The vorticity at which a superconducting ring nucleates in a uniform field

The linearized Ginzburg–Landau operator H = (−i∇ − A)² − 6r² acts on the continuum ring 1/3 < r < 1, with ∂ψ/∂r = 0 at r = 1/3 and ∂ψ/∂r = −2ψ at r = 1. The field is B = 4, in the hole too, plus a line of 2/3 flux quanta at the centre, so A_φ = (2/3)/r + 2r. Which angular factor e^(imφ) has the lowest level E, and what is E?

Bounds are rounded outwards (lower ones down, upper ones up). Gaps come from the printed numbers.

The enclosed flux is Φ = 2/3 + 2r² quanta, and sector m has the potential (m − Φ)²/r² − 6r². Since 8/9 ≤ Φ ≤ 8/3, any m < 0 or m > 3 has a higher potential everywhere than the nearer of those two, and can't be lowest. Put r = 1/3 + (2/3)x and call the radial function f(x). For f > 0 obeying the boundary conditions, a sector's lowest level lies within the range of Hf/f (Barta). When its numerator and denominator are expanded in x^j(1 − x)^(n − j), with n the larger degree, Hf/f is a weighted mean of the ratios of their coefficients. Numerical solutions suggest separating the sectors at 1.5.

m = 1: Hf = [−(81 + 324x + 324x²)f″ − (162 + 324x)f′ − (20 + 256x + 384x² + 256x³ + 128x⁴)f]/(36 + 144x + 144x²), with f′(1) = −(4/3)f(1) and f′(0) = 0.
  f = 10 − 3x² − 2x³ + x⁴, f′ = −6x − 6x² + 4x³,
  Hf/f = (143 + 664x + 1998x² − 228x³ − 2410x⁴ + 640x⁵ + 256x⁶ − 64x⁸)/(180 + 720x + 666x² − 252x³ − 342x⁴ − 72x⁵ + 72x⁶).
The ratios are 143/180 ≈ 0.79, 1808/2160 ≈ 0.84, 10650/10746 ≈ 0.99, 33712/28944 ≈ 1.16, 59670/46188 ≈ 1.29, 59928/44640 ≈ 1.34, 33354/25434 ≈ 1.31, 9432/7776 ≈ 1.21, 999/972 ≈ 1.03, all below 1.5.

m = 0: Hf = [−(81 + 324x + 324x²)f″ − (162 + 324x)f′ + (232 + 320x + 192x² − 256x³ − 128x⁴)f]/(36 + 144x + 144x²).
  f = 5 − 2x², f′ = −4x,
  Hf/f = (371 + 886x + 772x² − 480x³ − 256x⁴ + 128x⁵ + 64x⁶)/(45 + 180x + 162x² − 72x³ − 72x⁴).
The ratios are 371/45 ≈ 8.24, 3112/450 ≈ 6.92, 10767/1737 ≈ 6.20, 18888/3276 ≈ 5.77, 17361/3159 ≈ 5.50, 7920/1458 ≈ 5.43, 1485/243 ≈ 6.11, all above 1.5.

m = 2: Hf = [−(81 + 324x + 324x²)f″ − (162 + 324x)f′ + (376 − 832x − 960x² − 256x³ − 128x⁴)f]/(36 + 144x + 144x²).
  f = 26 + 50x² − 152x³ + 255x⁴ − 364x⁵ + 383x⁶ − 265x⁷ + 107x⁸ − 19x⁹, f′ = 100x − 456x² + 1020x³ − 1820x⁴ + 2298x⁵ − 1855x⁶ + 856x⁷ − 171x⁸,
  Hf/f = (838 + 1820x + 25270x² − 114588x³ + 285983x⁴ − 230505x⁵ − 405733x⁶ + 1061594x⁷ − 897121x⁸ + 302706x⁹ − 34048x¹⁰ + 12384x¹¹ − 4416x¹² + 1216x¹³)/(468 + 1872x + 2772x² + 864x³ − 2754x⁴ + 864x⁵ − 954x⁶ − 3402x⁷ + 10422x⁸ − 11718x⁹ + 6336x¹⁰ − 1368x¹¹).
The ratios are 838/468 ≈ 1.79, 12714/7956 ≈ 1.60, 112474/61740 ≈ 1.82, 523170/288756 ≈ 1.81, 1529523/904806 ≈ 1.69, 3335838/2001294 ≈ 1.67, 5513603/3210966 ≈ 1.72, 6520843/3777696 ≈ 1.73, 5396138/3254688 ≈ 1.66, 3214554/2026908 ≈ 1.59, 1410141/886050 ≈ 1.59, 418905/256932 ≈ 1.63, 67491/44226 ≈ 1.53, 5400/3402 ≈ 1.59, all above 1.5.

m = 3: Hf = [−(81 + 324x + 324x²)f″ − (162 + 324x)f′ + (1420 − 1408x − 1536x² − 256x³ − 128x⁴)f]/(36 + 144x + 144x²).
  f = 2 + 7x² − 6x³, f′ = 14x − 18x²,
  Hf/f = (853 − 3352x + 6188x² − 696x³ − 1280x⁴ + 3712x⁵ + 320x⁶ + 384x⁷)/(36 + 144x + 270x² + 396x³ + 72x⁴ − 432x⁵).
The ratios are 853/36 ≈ 23.69, 2619/396 ≈ 6.61, 3989/1890 ≈ 2.11, 9819/5166 ≈ 1.90, 20631/8496 ≈ 2.43, 25209/7776 ≈ 3.24, 17919/3402 ≈ 5.27, 6129/486 ≈ 12.61, all above 1.5.

So the ground state has m = 1. Polynomials fitted to flatten Hf/f about the numerical energies, checked exactly, for it and for m = 2, which lies about 0.508 higher:
degree | E ≥ | E ≤ | m = 2 level ≥ | ≤ | E's gap/splitting | seconds
3 | 1.02 | 1.43 | −0.2 | 7.4 | 0.81 | 0.007
4 | 1.125 | 1.169 | 0.3 | 3.3 | 0.087 | 0.009
6 | 1.141 | 1.154 | 1.42 | 1.92 | 0.026 | 0.02
8 | 1.1466 | 1.1482 | 1.625 | 1.688 | 0.0031 | 0.02
11 | 1.147302 | 1.147355 | 1.6545 | 1.6569 | 1.0e-4 | 0.03
15 | 1.14732786 | 1.14732832 | 1.655661 | 1.655685 | 9.1e-7 | 0.05

The candidate sectors' lowest levels are about 6.093 (m = 0), 1.1473 (m = 1), 1.6557 (m = 2) and 6.036 (m = 3).

The lowest sector as B is scaled, with the flux line fixed:
factor | m | lower | upper
0.3 | 1 | 0.2973 | 0.2974
0.55 | 1 | 0.3857 | 0.3858
0.85 | 1 | 0.8097 | 0.8098
1 | 1 | 1.1473 | 1.1474
1.1 | 1 | 1.4172 | 1.4173